Certified correlations of a spin-½ Heisenberg strip with five sites, one triangle and one hexagon per cell

Each cell n ∈ ℤ has spins aₙ, bₙ, cₙ, dₙ and fₙ of length ½ (ħ = 1), and

H = Σₙ [aₙ·bₙ + fₙ·cₙ₊₁ + aₙ·cₙ + bₙ·dₙ + dₙ·fₙ + 2 (bₙ·fₙ + cₙ·aₙ₊₁)].

Bound the mean of O = bₙ·fₙ, averaged over n, in every ground state, and then other correlations.

Bounds, including those on probabilities, are rounded outwards (lower ones down, upper ones up). Widths and probabilities come from the printed bounds.

The spectrum of O runs from −0.75 to 0.25. A matrix-product state of bond dimension χ = 48 has energy at most U = −3.1747 per cell. A ground state of H is a trial state for H + tΣₙO, so if that operator's energy is at least L(t), then t⟨O⟩ ≥ L(t) − U.

For t = −1, that operator is the sum of the translates of

K = a₃·b₃ + f₁·c₂ + a₂·c₂ + b₂·d₂ + d₂·f₂ + b₂·f₂ + 2 c₂·a₃.

The lowest sectors of K begin at −2.948 for total spin 0, −2.948 for 1 and −2.448 for 2. The lowest is a root of 4λ³ + 18λ² + 20λ + 5. So ⟨O⟩ ≤ (−2.948 + 3.1747)/(−1) ≤ −0.226.

Averaged over translations, any state's density matrix on the consecutive sites c₁, d₁, f₁, a₂, b₂, c₂, d₂, f₂, a₃, b₃, c₃ (written c₁…c₃) has equal marginals on its first and last six spins. Minimizing the energy over all such matrices, at round values of t picked with hindsight from the optimization below, gives:

t | L(t) | ⟨O⟩
−2 | −2.908 | ≤ −0.133
−1 | −2.740 | ≤ −0.434
−0.5 | −2.951 | ≤ −0.447
2 | −4.664 | ≥ −0.745
5 | −6.873 | ≥ −0.740
10 | −10.600 | ≥ −0.743

With t optimized for each side, and shown rounded, the interval closes as follows. Each row rests on separate certificates, which are not printed. At infinite t, H drops out, which leaves a bound on O alone, such as an end of its spectrum. Widths are fractions of the operator's spectral range.

best cluster tried of each length, by L(0) | L(0) | best t (lower, upper) | ⟨O⟩ | width | time
b₁…c₂ | −3.461 | ∞, −1.07 | −0.75 to 0.007 | 76% | 0.06 s
f₁…b₃ | −3.419 | ∞, −1.008 | −0.75 to −0.313 | 44% | 0.09 s
f₁…c₃ | −3.358 | 20, −0.895 | −0.749 to −0.368 | 38% | 0.1 s
b₁…a₃ | −3.345 | 20, −0.906 | −0.749 to −0.453 | 30% | 0.3 s
c₁…c₃ | −3.259 | 4.0, −0.71 | −0.740 to −0.471 | 27% | 1 s

Without any U, c₁…c₃ allows −0.75 to 0.25; with U = −1.801 (χ = 1), −0.75 to 0.25; with U = −2.461 (χ = 2), −0.75 to 0.223; with U = −3.094 (χ = 4), −0.75 to −0.368.

The same method bounds other means. The last two columns, from the density matrix that gives L(0) and from the trial state, are uncertified.

operator | spectral range | proved on c₁…c₃ | width | at L(0) | trial state
aₙ·bₙ | 1 | −0.356 to −0.032 | 32% | −0.198 | −0.133
aₙ·cₙ | 1 | −0.380 to −0.0001 | 38% | −0.181 | −0.135
bₙ·dₙ | 1 | −0.374 to 0.201 | 58% | −0.060 | −0.008
bₙ·fₙ | 1 | −0.740 to −0.471 | 27% | −0.653 | −0.707
cₙ·aₙ₊₁ | 1 | −0.734 to −0.484 | 25% | −0.645 | −0.672
bₙ·cₙ | 1 | −0.071 to 0.177 | 25% | 0.070 | 0.049
cₙ·dₙ | 1 | −0.269 to 0.194 | 46% | −0.016 | −0.002
cₙ·fₙ | 1 | −0.237 to 0.064 | 30% | −0.077 | −0.050
fₙ·bₙ₊₁ | 1 | −0.247 to 0.129 | 38% | −0.045 | −0.020

These averages over n have consequences. The spins bₙ and fₙ are entangled for at least some n, as −0.471 < −0.25, the limit for separable states, and form a singlet with mean probability 72.1 to 99.0%. The spins cₙ and aₙ₊₁ are entangled for at least some n, as −0.484 < −0.25, and form a singlet with mean probability 73.4 to 98.4%. The signs of ⟨bₙ·dₙ⟩, ⟨bₙ·cₙ⟩, ⟨cₙ·dₙ⟩, ⟨cₙ·fₙ⟩ and ⟨fₙ·bₙ₊₁⟩ stay open.